Completing the square for a linear-plus-cubic potential in three dimensions

(a) A particle in three dimensions has H = −∇² + V with V = 2r³ + r/4 (ħ²/2m = 1). E₀ is its lowest energy with angular momentum ℓ = 1. Bound E₀ from below by factorizing H, and from above by a trial state.
(b) As in (a), with V = 2r³ + r.
(c) As in (a), with V = 2r³ + 4r.

Bounds are rounded outwards (lower ones down, upper ones up). Gaps, and the percentages by which bounds miss, come from the rounded numbers as printed.

(a) Writing ψ = rYf(r), with Y a spherical harmonic, makes f a radial function in 5 dimensions, with ∇²f = f″ + 4f′/r and weight r⁴.

For real W(r), integrating ‖f′ + Wf‖² by parts gives H = A†A + U, with A = d/dr + W and U = V + div W − W², where div W = W′ + 4W/r (it is enough to treat f that vanish near r = 0). As A†A ≥ 0, E₀ ≥ inf U, and a number lies under U if the difference can be written with no negative term.

With W = ar, U = 2r³ − a²r² + r/4 + 5a, and inf U is largest near a = 1.89. For W = 15r/8,
  div W = 75/8 and W² = 225r²/64
  U = 2r³ − 225r²/64 + r/4 + 75/8
  U − 201/25 = 2r³ − 225r²/64 + r/4 + 267/200 = (r − 9/8)²(2r + 79/87) + (425/5568)(r − 39/25)² ≥ 0
so E₀ ≥ 201/25 = 8.04.

Upper bound. The mean energy of any trial state is at least E₀. The state f = e^(−a²r²/2) has ⟨rⁿ⁺²⟩/⟨rⁿ⟩ = (n + 5)/(2a²) and ⟨r⟩ = 8/(3√π·a), and kinetic energy 5a²/2. So ⟨H⟩ = 5a²/2 + 16/(√π·a³) + 2/(3√π·a), which has a minimum near a = 1.41, and a = 7/5 gives E₀ ≤ 49/10 + 2000/(343√π) + 10/(21√π) < 8.46.

So 8.04 ≤ E₀ ≤ 8.46, a gap of 5.0% of the height above the bottom of the well. Numerically (uncertified) E₀ ≈ 8.440. On the same scale the lower bound misses it by 4.7%, and the upper by 0.24%. In the numerical state, ⟨A†A⟩ makes up 7% of E₀ − 201/25 and ⟨U − 201/25⟩ the other 93%.

(b) With W = ar, U = 2r³ − a²r² + r + 5a, and inf U is largest near a = 1.96. For W = 2r,
  div W = 10 and W² = 4r²
  U = 2r³ − 4r² + r + 10
  U − 71/8 = 2r³ − 4r² + r + 9/8 = 2r(r − 6/5)² + (4/5)(r − 47/40)² + 41/2000 ≥ 0
so E₀ ≥ 71/8 = 8.875.

Upper bound. The state f = e^(−a²r²/2) has ⟨rⁿ⁺²⟩/⟨rⁿ⟩ = (n + 5)/(2a²) and ⟨r⟩ = 8/(3√π·a), and kinetic energy 5a²/2. So ⟨H⟩ = 5a²/2 + 16/(√π·a³) + 8/(3√π·a), which has a minimum near a = 1.43, and a = 17/12 gives E₀ ≤ 1445/288 + 27648/(4913√π) + 32/(17√π) < 9.255.

So 8.875 ≤ E₀ ≤ 9.255, a gap of 4.1% of the height above the bottom of the well. Numerically (uncertified) E₀ ≈ 9.2383. On the same scale the lower bound misses it by 3.9%, and the upper by 0.18%. In the numerical state, ⟨A†A⟩ makes up 4% of E₀ − 71/8 and ⟨U − 71/8⟩ the other 96%.

(c) With W = ar, U = 2r³ − a²r² + 4r + 5a, and inf U is largest near a = 2.38. For W = 19r/8,
  div W = 95/8 and W² = 361r²/64
  U = 2r³ − 361r²/64 + 4r + 95/8
  U − 95/8 = 2r³ − 361r²/64 + 4r = 2r(r − 361/256)² + 751r/32768 ≥ 0
so E₀ ≥ 95/8 = 11.875.

With W = kr + b + a/r, U = 2r³ − k²r² + (4 − 2bk)r − 2ak − b² + 5k + (4b − 2ab)/r + (3a − a²)/r², and inf U is largest near a = 0.132, b = −0.317 and k = 2.47. For W = 5r/2 − 7/20 + 11/(80r),
  div W = 25/2 − 7/(5r) + 33/(80r²) and W² = 25r²/4 − 7r/4 + 81/100 − 77/(800r) + 121/(6400r²)
  U = 2r³ − 25r²/4 + 23r/4 + 1169/100 − 1043/(800r) + 2519/(6400r²)
  r²(U − 1221/100) = 2r⁵ − 25r⁴/4 + 23r³/4 − 13r²/25 − 1043r/800 + 2519/6400 = (r − 1/2)²[(r − 4/3)²(2r + 1/12) + (r − 7/6)² + 533/27000] + (27/2000)(r − 11/12)² ≥ 0
so E₀ ≥ 1221/100 = 12.21.

Upper bound. The state f = e^(−a²r²/2) has ⟨rⁿ⁺²⟩/⟨rⁿ⟩ = (n + 5)/(2a²) and ⟨r⟩ = 8/(3√π·a), and kinetic energy 5a²/2. So ⟨H⟩ = 5a²/2 + 16/(√π·a³) + 32/(3√π·a), which has a minimum near a = 1.52, and a = 38/25 gives E₀ ≤ 722/125 + 31250/(6859√π) + 400/(57√π) < 12.3058.

So 12.2100 ≤ E₀ ≤ 12.3058, a gap of 0.78% of the height above the bottom of the well. Numerically (uncertified) E₀ ≈ 12.30304. On the same scale the lower bounds 11.8750 and 12.2100 miss it by 3.5% and 0.76%, and the upper by 0.022%. In the numerical state, and for the last W, ⟨A†A⟩ makes up 2% of E₀ − 1221/100 and ⟨U − 1221/100⟩ the other 98%.